A ground-state mean from energy bounds: a compass model in a field on a star with five arms

Each site has a spin ½ with Pauli matrices X, Y, Z, and a string is a product of these. Enclose ⟨O⟩ in any ground state, for
  (a) H = −3Z₁Z₂ − 3Z₁Z₃ − 3X₁X₄ − 3X₁X₅ − 3Y₁Y₆ − 2Z₁ − Z₂ − Z₃ − Z₄ − Z₅ − Z₆
    O = X₁X₄ + X₁X₅
  (b) H = −2Z₁Z₂ − 2Y₁Y₃ − 2X₁X₄ − 2X₁X₅ − 2Z₁Z₆ − X₁ − X₂ − X₃ − X₄ − X₅ − X₆
    O = Y₁Y₃

Bounds are rounded outwards (lower ones down, upper ones up). Percentages come from the rounded numbers as printed.

(a) For an upper bound, start from the state with Z₁ = Z₂ = Z₃ = Z₄ = Z₅ = Z₆ = 1. With c = cos θ and s = sin θ, U = exp(iθG/2) has U†PU = cP + i·sPG if P anticommutes with G. Apply U in turn for
  G = Y₁X₆, c₁ = 24/25, s₁ = 7/25
  G = X₁Y₅, c₂ = 24/25, s₂ = −7/25
  G = X₁Y₄, c₃ = 24/25, s₃ = −7/25
Only products of the fixed strings have nonzero means in the starting state, so ⟨Z₁Z₂⟩ = ⟨Z₁Z₃⟩ = ⟨Z₁⟩ = c₁c₂c₃ = 13824/15625, ⟨X₁X₄⟩ = −s₃ = 7/25, ⟨X₁X₅⟩ = −s₂ = 7/25, ⟨Y₁Y₆⟩ = s₁c₂c₃ = 4032/15625, ⟨Z₂⟩ = ⟨Z₃⟩ = 1, ⟨Z₄⟩ = c₃ = 24/25, ⟨Z₅⟩ = c₂ = 24/25, ⟨Z₆⟩ = c₁ = 24/25. This gives ⟨H⟩ = −3·(13824/15625) − 3·(13824/15625) − 3·(7/25) − 3·(7/25) − 3·(4032/15625) − 2·(13824/15625) − 1 − 1 − 24/25 − 24/25 − 24/25 ≤ −14.4120.

If K = H + λO has ⟨K⟩ ≥ L in every state, then in a ground state λ⟨O⟩ is at least L minus the trial energy.

For λ = 2, K = −3Z₁Z₂ − 3Z₁Z₃ − X₁X₄ − X₁X₅ − 3Y₁Y₆ − 2Z₁ − Z₂ − Z₃ − Z₄ − Z₅ − Z₆. On any set of mutually anticommuting strings P, Σ⟨P⟩² ≤ 1, because the operator Σ⟨P⟩P has the mean Σ⟨P⟩² and squares to that same number. These inequalities can be added with weights. The weighted sets
  1 × {Z₂}
  1 × {Z₃}
  1 × {X₁X₄, Z₄}
  1 × {X₁X₅, Z₅}
  3 × {Z₁Z₂, X₁X₅, Y₁Y₆}
  2 × {Z₁Z₃, X₁X₄, Y₁Y₆}
  1 × {Z₁Z₃, X₁X₅, Y₁Y₆}
  2 × {X₁X₄, Y₁Y₆, Z₁}
  1 × {Y₁Y₆, Z₆}
add up to 3⟨Z₁Z₂⟩² + 3⟨Z₁Z₃⟩² + 5⟨X₁X₄⟩² + 5⟨X₁X₅⟩² + 9⟨Y₁Y₆⟩² + 2⟨Z₁⟩² + ⟨Z₂⟩² + ⟨Z₃⟩² + ⟨Z₄⟩² + ⟨Z₅⟩² + ⟨Z₆⟩² ≤ 13. By Cauchy–Schwarz, with each squared coupling divided by its coefficient in that sum,
  ⟨K⟩² ≤ 13·(9/3 + 9/3 + 1/5 + 1/5 + 9/9 + 4/2 + 1 + 1 + 1 + 1 + 1) = 936/5,
so ⟨O⟩ ≥ (−√(936/5) + 14.412)/2 ≥ 0.364.

For λ = −3, K = −3Z₁Z₂ − 3Z₁Z₃ − 6X₁X₄ − 6X₁X₅ − 3Y₁Y₆ − 2Z₁ − Z₂ − Z₃ − Z₄ − Z₅ − Z₆. The weighted sets
  2 × {Z₂}
  2 × {Z₃}
  3 × {X₁X₄, Z₄}
  3 × {X₁X₅, Z₅}
  9 × {Z₁Z₂, X₁X₅, Y₁Y₆}
  6 × {Z₁Z₃, X₁X₄, Y₁Y₆}
  3 × {Z₁Z₃, X₁X₅, Y₁Y₆}
  6 × {X₁X₄, Y₁Y₆, Z₁}
  2 × {Y₁Y₆, Z₆}
add up to 9⟨Z₁Z₂⟩² + 9⟨Z₁Z₃⟩² + 15⟨X₁X₄⟩² + 15⟨X₁X₅⟩² + 26⟨Y₁Y₆⟩² + 6⟨Z₁⟩² + 2⟨Z₂⟩² + 2⟨Z₃⟩² + 3⟨Z₄⟩² + 3⟨Z₅⟩² + 2⟨Z₆⟩² ≤ 36. By Cauchy–Schwarz,
  ⟨K⟩² ≤ 36·(9/9 + 9/9 + 36/15 + 36/15 + 9/26 + 4/6 + 1/2 + 1/2 + 1/3 + 1/3 + 1/2) = 23352/65,
so ⟨O⟩ ≤ (√(23352/65) − 14.412)/3 ≤ 1.515.

Hence 0.364 ≤ ⟨O⟩ ≤ 1.515, which is 29% of [−2, 2]. Numerically (uncertified) ⟨O⟩ ≈ 0.794.

(b) For an upper bound, start from the state with X₁ = X₂ = X₃ = X₄ = X₅ = X₆ = 1. Apply U in turn for
  G = Y₁Z₆, c₁ = 24/25, s₁ = 7/25
  G = Z₁Y₂, c₂ = 24/25, s₂ = 7/25
  G = Z₁Y₃, c₃ = 24/25, s₃ = −7/25
Then ⟨Z₁Z₂⟩ = s₂ = 7/25, ⟨Y₁Y₃⟩ = −c₁c₂s₃ = 4032/15625, ⟨X₁X₄⟩ = ⟨X₁X₅⟩ = ⟨X₁⟩ = c₁c₂c₃ = 13824/15625, ⟨Z₁Z₆⟩ = s₁ = 7/25, ⟨X₂⟩ = c₂ = 24/25, ⟨X₃⟩ = c₃ = 24/25, ⟨X₄⟩ = ⟨X₅⟩ = 1, ⟨X₆⟩ = c₁ = 24/25. This gives ⟨H⟩ = −2·(7/25) − 2·(4032/15625) − 2·(13824/15625) − 2·(13824/15625) − 2·(7/25) − 13824/15625 − 24/25 − 24/25 − 1 − 1 − 24/25 ≤ −10.9397.

For λ = 2, K = −2Z₁Z₂ − 2X₁X₄ − 2X₁X₅ − 2Z₁Z₆ − X₁ − X₂ − X₃ − X₄ − X₅ − X₆. The weighted sets
  2 × {Z₁Z₂, X₁}
  2 × {Z₁Z₂, X₂}
  2 × {X₃}
  2 × {X₄}
  3 × {Z₁Z₂, X₁X₄}
  2 × {X₅}
  1 × {X₁X₄, Z₁Z₆}
  4 × {X₁X₅, Z₁Z₆}
  2 × {Z₁Z₆, X₆}
add up to 7⟨Z₁Z₂⟩² + 4⟨X₁X₄⟩² + 4⟨X₁X₅⟩² + 7⟨Z₁Z₆⟩² + 2⟨X₁⟩² + 2⟨X₂⟩² + 2⟨X₃⟩² + 2⟨X₄⟩² + 2⟨X₅⟩² + 2⟨X₆⟩² ≤ 20. By Cauchy–Schwarz,
  ⟨K⟩² ≤ 20·(4/7 + 4/4 + 4/4 + 4/7 + 1/2 + 1/2 + 1/2 + 1/2 + 1/2 + 1/2) = 860/7,
so ⟨O⟩ ≥ (−√(860/7) + 10.9397)/2 ≥ −0.073.

For λ = −3, K = −2Z₁Z₂ − 5Y₁Y₃ − 2X₁X₄ − 2X₁X₅ − 2Z₁Z₆ − X₁ − X₂ − X₃ − X₄ − X₅ − X₆. The weighted sets
  2 × {Z₁Z₂, X₂}
  3 × {Z₁Z₂, Y₁Y₃, X₁}
  2 × {Y₁Y₃, X₃}
  2 × {X₄}
  4 × {Z₁Z₂, Y₁Y₃, X₁X₄}
  2 × {X₅}
  1 × {Y₁Y₃, X₁X₄, Z₁Z₆}
  5 × {Y₁Y₃, X₁X₅, Z₁Z₆}
  2 × {Z₁Z₆, X₆}
add up to 9⟨Z₁Z₂⟩² + 15⟨Y₁Y₃⟩² + 5⟨X₁X₄⟩² + 5⟨X₁X₅⟩² + 8⟨Z₁Z₆⟩² + 3⟨X₁⟩² + 2⟨X₂⟩² + 2⟨X₃⟩² + 2⟨X₄⟩² + 2⟨X₅⟩² + 2⟨X₆⟩² ≤ 23. By Cauchy–Schwarz,
  ⟨K⟩² ≤ 23·(4/9 + 25/15 + 4/5 + 4/5 + 4/8 + 1/3 + 1/2 + 1/2 + 1/2 + 1/2 + 1/2) = 7291/45,
so ⟨O⟩ ≤ (√(7291/45) − 10.9397)/3 ≤ 0.597.

Hence −0.073 ≤ ⟨O⟩ ≤ 0.597, which is 34% of [−1, 1]. Numerically ⟨O⟩ ≈ 0.282.